Sturmian bounds for H₁₁¹⁰⁺ as a capped pentagonal prism

Nuclei 1–5 (charge 1) are at height z = 0.48, 1.02 from the z axis, at azimuths 0°, 72°, …, 288°; nuclei 6–10 (charge 1) are at height z = −0.48, 1.02 from the z axis, at azimuths 0°, 72°, …, 288°; nucleus 11 (charge 1) is at (0,0,1.2). They are held fixed. An electron in ℝ³, at distances r₁, …, r₁₁ from them, has H = −½Δ − 1/r₁ − … − 1/r₁₁ in atomic units. We enclose its ground energy E.

Bounds are rounded outwards (lower ones down, upper ones up), and the ratios Mv/v up for E's lower bound and down for its upper one. Gaps and percentages of −E come from the printed bounds.

The point group C₅v makes the sites within {1–5} and {6–10} equivalent. The table gives the distances Rᵢⱼ, the potential of the other charges Zⱼ, and ⟨H⟩ (rounded up) in each nucleus's own 1s orbital. Distances, overlaps and matrices are shown rounded, but used unrounded.
site | to 1–5 | to 6–10 | to 11 | Σ Zⱼ/Rᵢⱼ | 1s energy
1 | 1.20 (×2), 1.94 (×2) | 0.96, 1.54 (×2), 2.16 (×2) | 1.25 | 6.77 | −6.23
6 | 0.96, 1.54 (×2), 2.16 (×2) | 1.20 (×2), 1.94 (×2) | 1.97 | 6.48 | −6.05
11 | 1.25 (×5) | 1.97 (×5) | – | 6.55 | −6.15
Site 1 gives E ≤ −6.23, and merging all 11 units of charge gives E ≥ −60.5.

In the inner product of −½Δ + k²/2, k/rᵢ = Σₙ Pᵢₙ/n, where Pᵢₙ projects on the n² Sturmians of shell n about site i (hydrogen orbitals, all with exponent k). So H ≥ −k²/2 exactly when K = Σ ZᵢPᵢₙ/n is at most k (Birman–Schwinger). Past shell N, replacing 1/n by 1/(N+1) raises K and gives a lower bound on E, while replacing it by 0 gives an upper bound. As Σₙ Pᵢₙ = 1, either leaves a finite matrix.

For N = 1, K ≤ 5.5 + ½Σ ZᵢPᵢ₁, and that sum's nonzero eigenvalues are those of Mᵢⱼ = S(Rᵢⱼ)Zⱼ, with the overlap S(R) = (1+kR)e^(−kR). For a positive v, the top one lies between the least and greatest (Mv)ᵢ/vᵢ (Collatz–Wielandt). At k = 6.1, S(0.96) = 0.020, S(1.20) = 0.0055, S(1.25) = 0.0042, S(1.54) = 0.00088 and the rest are under 0.0005. Here are M, with its columns summed over equivalent sites, and a v:
M | 1–5 | 6–10 | 11 | v | Mv/v
1 | 1.011 | 0.021 | 0.004 | 1 | 1.037
6 | 0.021 | 1.011 | <0.001 | 1 | 1.033
11 | 0.021 | <0.001 | 1 | 1 | 1.022
So K ≤ 5.5 + 1.037/2 ≤ 6.1, and E ≥ −18.605.
For the upper bound, K ≥ Σ ZᵢPᵢ₁. At k = 2.3, S(0.96) = 0.353, S(1.20) = 0.238, S(1.25) = 0.219, S(1.54) = 0.132, S(1.94) = 0.063, S(1.97) = 0.060 and S(2.16) = 0.041. Here are M, with its columns summed over equivalent sites, and a v:
M | 1–5 | 6–10 | 11 | v | Mv/v
1 | 1.603 | 0.700 | 0.219 | 1 | 2.521
6 | 0.700 | 1.603 | 0.060 | 1 | 2.362
11 | 1.096 | 0.300 | 1 | 1 | 2.396
So K reaches 2.362 ≥ 2.3, and E ≤ −2.645.

More shells, with k tuned, give these bounds in interval arithmetic. Only functions invariant under C₅v are needed, as the ground state is positive.
N | functions | tail 11/(N+1) | lower | upper | gap/(−E) | time
1 | 3 | 11/2 | −18.2 | −2.7 | 189% | 80 ms
2 | 11 | 11/3 | −10.2 | −4.7 | 67% | 60 ms
3 | 26 | 11/4 | −8.55 | −6.59 | 24% | 50 ms
4 | 50 | 11/5 | −8.29 | −7.73 | 6.8% | 40 ms
6 | 134 | 11/7 | −8.233 | −8.194 | 0.47% | 0.1 s
8 | 282 | 11/9 | −8.225 | −8.210 | 0.18% | 0.3 s
12 | 837 | 11/13 | −8.2211 | −8.2165 | 0.056% | 2.0 s
16 | 1856 | 11/17 | −8.2202 | −8.2183 | 0.023% | 9.4 s
From N = 8 to 16 the gap falls like N^−3.0. The upper bound passes site 1's −6.23 by N = 3. An uncertified Ritz calculation in 509 Gaussians gives −8.2194.

A cut only misprices the weight beyond it. Here, uncertified, are the N = 16 trial state's weights ⟨Pᵢₙ⟩ in percent, the Gaussians' ⟨1/rᵢ⟩ = −∂E/∂Zᵢ, and the same derivative of the N = 2 lower bound.
site | n=1 | 2 | 3 | 4 | 5 | n>5 | ⟨1/rᵢ⟩ | at N=2
1 | 8.0 | 22.7 | 33.2 | 24.5 | 8.8 | 2.8 | 0.899 | 1.58
6 | 5.1 | 17.3 | 31.1 | 29.0 | 13.5 | 4.0 | 0.806 | 1.50
11 | 7.1 | 22.6 | 35.9 | 25.9 | 6.9 | 1.6 | 0.893 | 1.46
So ⟨−½Δ⟩ ≈ −8.219 + 5×0.899 + 5×0.806 + 0.893 ≈ 1.2. Cutting only some sites from 12 shells to 2 drops the lower bound from −8.222 to −8.997 for {6–10} (9.4% of −E), −8.767 for {1–5} (6.6%) and −8.310 for {11} (1.1%).

Multiplying every length by t, at N = 12, with the nuclear repulsion U ≥ 36.38/t:
t | E | gap/(−E) | E + U at least
0.25 | [−23.7073, −23.7039] | 0.014% | 121
0.5 | [−14.4632, −14.4592] | 0.028% | 58.2
0.75 | [−10.4652, −10.4610] | 0.040% | 38.0
1 | [−8.2211, −8.2165] | 0.056% | 28.1
1.25 | [−6.7802, −6.7751] | 0.075% | 22.3
1.5 | [−5.7752, −5.7694] | 0.10% | 18.4
2 | [−4.4639, −4.4562] | 0.17% | 13.7
E rises with t (Lieb–Simon), so each row's lower bound holds out to the next, starting from −60.5 at t = 0. That keeps E + U above hydrogen's −0.5 for all t ≤ 2.